Conserved strings in an Ising model with transverse fields on some sites on a graph of five sites and five bonds

Each site has a spin ½ with Pauli matrices X, Y, Z, and a string is a product of these. Find the lowest eigenvalue E₀, and the next, of
  (a) H = Z₁Z₂ + Z₂Z₃ − Z₂Z₄ − Z₂Z₅ − Z₄Z₅ − X₃
  (b) H = −Z₁Z₂ − Z₂Z₃ − 2Z₂Z₄ − 2Z₂Z₅ − Z₄Z₅ − 4X₁ − X₃
  (c) H = Z₁Z₂ + Z₂Z₃ + Z₂Z₄ + Z₂Z₅ + Z₄Z₅ − 3X₄
  (d) H = Z₁Z₂ + Z₂Z₃ + Z₂Z₄ + Z₂Z₅ + Z₄Z₅ − 2X₃

Lower bounds are rounded down. Percentages come from the rounded numbers as printed.

(a) A sum Σ aP of mutually anticommuting strings squares to Σ a², so it is at least −√(Σ a²). Splitting the terms into such groups,
  −X₃ + Z₂Z₃ ≥ −√(1 + 1) = −√2
  Z₁Z₂ − Z₂Z₄ − Z₂Z₅ − Z₄Z₅ ≥ −4 (term by term)
and E₀ ≥ −4 − √2 ≥ −5.4143.

The independent strings q₁ = Z₁Z₂, q₂ = Z₂Z₄ and q₃ = Z₂Z₅ commute with each other and with every term, so each can be set to ±1. Since Z₁Z₂ = q₁, Z₂Z₄ = q₂, Z₂Z₅ = q₃, Z₄Z₅ = q₂q₃,
  H = q₁ − q₂ − q₃ − q₂q₃ + Z₂Z₃ − X₃.
Here Z₂Z₃ and X₃ anticommute. In a sector their sum is traceless, and gives a square root with either sign.

Each row is a sector. Its lowest level is the constant, if any, minus the length of each vector of coefficients.
q₁ q₂ q₃ | constant | coefficients of Z₂Z₃, X₃ | lowest level
+ + + | −2 | (1, −1) | −2 − √2 ≈ −3.414
+ + − | 2 | (1, −1) | 2 − √2 ≈ 0.586
+ − + | 2 | (1, −1) | 2 − √2 ≈ 0.586
+ − − | 2 | (1, −1) | 2 − √2 ≈ 0.586
− + + | −4 | (1, −1) | −4 − √2 ≈ −5.414
− + − | 0 | (1, −1) | −√2 ≈ −1.414
− − + | 0 | (1, −1) | −√2 ≈ −1.414
− − − | 0 | (1, −1) | −√2 ≈ −1.414

Each choice of the q's and of the roots' signs holds two states. So E₀ = −4 − √2 ≈ −5.4142, with two states. The next level is −2 − √2, and the gap is 2. The first bound was already exact.

(b) Grouping the terms,
  −4X₁ − Z₁Z₂ ≥ −√(16 + 1) = −√17
  −X₃ − Z₂Z₃ ≥ −√(1 + 1) = −√2
  −2Z₂Z₄ − 2Z₂Z₅ − Z₄Z₅ ≥ −5 (term by term)
and E₀ ≥ −5 − √2 − √17 ≥ −10.5374.

The independent strings q₁ = Z₂Z₄ and q₂ = Z₂Z₅ commute with each other and with every term, so each can be set to ±1. Since Z₂Z₄ = q₁, Z₂Z₅ = q₂, Z₄Z₅ = q₁q₂,
  H = −2q₁ − 2q₂ − q₁q₂ − Z₁Z₂ − 4X₁ − Z₂Z₃ − X₃.
Here Z₁Z₂ and X₁ anticommute, and Z₂Z₃ and X₃ anticommute, while the two groups commute. In a sector both groups and their product are traceless, so each gives a square root with either sign.

q₁ q₂ | constant | coefficients of Z₁Z₂, X₁ | coefficients of Z₂Z₃, X₃ | lowest level
+ + | −5 | (−1, −4) | (−1, −1) | −5 − √2 − √17 ≈ −10.537
+ − | 1 | (−1, −4) | (−1, −1) | 1 − √2 − √17 ≈ −4.537
− + | 1 | (−1, −4) | (−1, −1) | 1 − √2 − √17 ≈ −4.537
− − | 3 | (−1, −4) | (−1, −1) | 3 − √2 − √17 ≈ −2.537

Each choice of the q's and of the roots' signs holds two states. So E₀ = −5 − √2 − √17 ≈ −10.5373, with two states. The next level is −5 + √2 − √17, from a positive root in the row (+ +), and the gap is 2√2 ≈ 2.8284. The first bound was already exact.

(c) Grouping the terms,
  −3X₄ + Z₂Z₄ ≥ −√(9 + 1) = −√10
  Z₁Z₂ + Z₂Z₃ + Z₂Z₅ + Z₄Z₅ ≥ −4 (term by term)
and E₀ ≥ −4 − √10 ≥ −7.1623.

The independent strings q₁ = Z₁Z₂, q₂ = Z₂Z₃ and q₃ = Z₂Z₅ commute with each other and with every term, so each can be set to ±1. Since Z₄Z₅ = q₃·Z₂Z₄, Z₁Z₂ = q₁, Z₂Z₃ = q₂, Z₂Z₅ = q₃,
  H = q₁ + q₂ + q₃ + (1 + q₃)Z₂Z₄ − 3X₄.
Here Z₂Z₄ and X₄ anticommute. In a sector their sum is traceless, and gives a square root with either sign.

q₁ q₂ q₃ | constant | coefficients of Z₂Z₄, X₄ | lowest level
+ + + | 3 | (2, −3) | 3 − √13 ≈ −0.606
+ + − | 1 | (0, −3) | −2
+ − + | 1 | (2, −3) | 1 − √13 ≈ −2.606
+ − − | −1 | (0, −3) | −4
− + + | 1 | (2, −3) | 1 − √13 ≈ −2.606
− + − | −1 | (0, −3) | −4
− − + | −1 | (2, −3) | −1 − √13 ≈ −4.606
− − − | −3 | (0, −3) | −6

Each choice of the q's and of the roots' signs holds two states. So E₀ = −6, with two states. The next level is −1 − √13, and the gap is 5 − √13 ≈ 1.3944. The first bound was 19% too low.

(d) Grouping the terms,
  −2X₃ + Z₂Z₃ ≥ −√(4 + 1) = −√5
  Z₁Z₂ + Z₂Z₄ + Z₂Z₅ + Z₄Z₅ ≥ −4 (term by term)
and E₀ ≥ −4 − √5 ≥ −6.2361.

The independent strings q₁ = Z₁Z₂, q₂ = Z₂Z₄ and q₃ = Z₂Z₅ commute with each other and with every term, so each can be set to ±1. Since Z₁Z₂ = q₁, Z₂Z₄ = q₂, Z₂Z₅ = q₃, Z₄Z₅ = q₂q₃,
  H = q₁ + q₂ + q₃ + q₂q₃ + Z₂Z₃ − 2X₃.
Here Z₂Z₃ and X₃ anticommute. In a sector their sum is traceless, and gives a square root with either sign.

q₁ q₂ q₃ | constant | coefficients of Z₂Z₃, X₃ | lowest level
+ + + | 4 | (1, −2) | 4 − √5 ≈ 1.764
+ + − | 0 | (1, −2) | −√5 ≈ −2.236
+ − + | 0 | (1, −2) | −√5 ≈ −2.236
+ − − | 0 | (1, −2) | −√5 ≈ −2.236
− + + | 2 | (1, −2) | 2 − √5 ≈ −0.236
− + − | −2 | (1, −2) | −2 − √5 ≈ −4.236
− − + | −2 | (1, −2) | −2 − √5 ≈ −4.236
− − − | −2 | (1, −2) | −2 − √5 ≈ −4.236

Each choice of the q's and of the roots' signs holds two states. So E₀ = −2 − √5 ≈ −4.2361, with six states. The next level is −√5, and the gap is 2. The first bound was 47% too low.